Partition function of an Ising spin glass on a random cubic graph

Spins σ = ±1 on sites a to h have H = −ΣJσσ′ over 12 bonds.
J = 1: ab, ac, be, de, dg, dh, eh, fh
J = −1: ag, bc, cf, fg
Bound ln Z at kT = 2.

Bounds are rounded outwards (lower ones down, upper ones up), and the gaps between them come from the printed numbers.

As a trial state, keep only the tree ag, bc, be, cf, dg, dh, eh. Correlations multiply along it, with t = tanh(1/2) = 0.4621, so the other bonds' J⟨σσ⟩ are: ab via gdhe, −t⁵; ac via gdheb, t⁶; de via h, t²; fg via cbehd, −t⁶; fh via cbe, t⁴. Gibbs–Bogoliubov adds (t² + t⁴ − t⁵)/T to 8 ln 2 + 7 ln cosh(1/2), so ln Z ≥ 6.505. Retuning the tree's correlations gives 6.566, with eh moving most, to 0.70.

If a random tree contains each bond with probability ρ, then H is the mean of tree models with couplings J/ρ, and convexity bounds ln Z from above. With the two trees
ab, ac, be, cf, dg, eh, fg
ag, bc, cf, de, dg, dh, fh
equally likely, ln Z ≤ 8 ln 2 + 5 ln cosh(1) + 2 ln cosh(1/2) ≤ 7.955. Over all 336 spanning trees, ρ is the effective resistance: 15/28 on ac, dh; 185/336 on ab, bc, de, eh; 4/7 on fg; 209/336 on ag, cf, dg, fh; 2/3 on be. That gives 7.860.

Any n sites can hold Σρ ≤ n − 1, and within that limit the best ρ evens out |J|/ρ. The densest part is the whole graph, with Σ|J| = 12 for seven tree bonds. So ln Z ≤ 8 ln 2 + 7 ln cosh(6/7) ≤ 7.853, whatever the signs.

Splitting Z by the relative signs of some spins merges them into one, which feels the sum of their fields. Each line bounds one branch's ln Z with its own best ρ, after any constant ΣJσσ′/T among the merged spins.
a = b: field e − g; 1/2 + 7 ln 2 + 5 ln cosh(4/5) + ln cosh(1/2) ≤ 6.926
a = −b: field 2c − e − g; −1/2 + 7 ln 2 + ln cosh(1) + 5 ln cosh(9/10) ≤ 6.585
a = b = d: field 2e + h; 1/2 + 6 ln 2 + 2 ln cosh(1) + 3 ln cosh(1/2) ≤ 5.887
a = b = −d: field −2g − h; 1/2 + 6 ln 2 + ln cosh(1) + 2 ln cosh(3/4) + 2 ln cosh(1/2) ≤ 5.850
a = −b = d: field 2c + h; −1/2 + 6 ln 2 + ln cosh(1) + 2 ln cosh(3/4) + 2 ln cosh(1/2) ≤ 4.850
a = −b = −d: field 2c − 2e − 2g − h; −1/2 + 6 ln 2 + 5 ln cosh(11/10) ≤ 6.219
a = b = d = f: field −c + 2e − g + 2h; 1/2 + 5 ln 2 + 2 ln cosh(5/4) + 2 ln cosh(1/2) ≤ 5.478
a = b = d = −f: field c + 2e + g; 1/2 + 5 ln 2 + ln cosh(1) + 3 ln cosh(1/2) ≤ 4.760
a = b = −d = f: field −c − 3g; 1/2 + 5 ln 2 + ln cosh(3/2) + 2 ln cosh(1/2) ≤ 5.062
a = b = −d = −f: field c − g − 2h; 1/2 + 5 ln 2 + ln cosh(1) + 3 ln cosh(1/2) ≤ 4.760
a = −b = d = f: field c − g + 2h; −1/2 + 5 ln 2 + ln cosh(1) + 3 ln cosh(1/2) ≤ 3.760
a = −b = d = −f: field 3c + g; −1/2 + 5 ln 2 + ln cosh(3/2) + 2 ln cosh(1/2) ≤ 4.062
a = −b = −d = f: field c − 2e − 3g; −1/2 + 5 ln 2 + ln cosh(3/2) + ln cosh(1) + 2 ln cosh(1/2) ≤ 4.496
a = −b = −d = −f: field 3c − 2e − g − 2h; −1/2 + 5 ln 2 + ln cosh(3/2) + 2 ln cosh(5/4) + ln cosh(1/2) ≤ 5.213
The table sums Z over these branches and those of further splits, giving each its own retuned tree for the lower bound. The spins are picked greedily for the upper bound, in an untimed search. Gaps are relative to ln Z − 8 ln 2, which by enumeration is 1.348.
spins merged | ln Z ≥ | ln Z ≤ | gap | time
ab | 6.681 | 7.464 | 58% | 0.07 s
abd | 6.815 | 7.199 | 28% | 0.1 s
abdf | 6.889 | 6.913 | 1.8% | 0.06 s
abdfe | 6.893 | 6.894 | 0.074% | 0.02 s

Of two rings of 3 bonds, abc is frustrated; of two rings of 4 bonds, all are frustrated. Enumeration gives the levels −8 (×4), −6 (×16), −4 (×32), −2 (×48), … and ln Z = 6.893. Bethe's choice ρ = 1 gives 6.987, which the bounds already show to be too high. At other temperatures, without branching, ln Z is bounded as follows.
T | tree ≥ | exact | reweighted ≤
8 | 5.60 | 5.64 | 5.71
4 | 5.78 | 5.91 | 6.17
1 | 9.60 | 9.93 | 12.92
1/2 | 17.40 | 17.46 | 24.71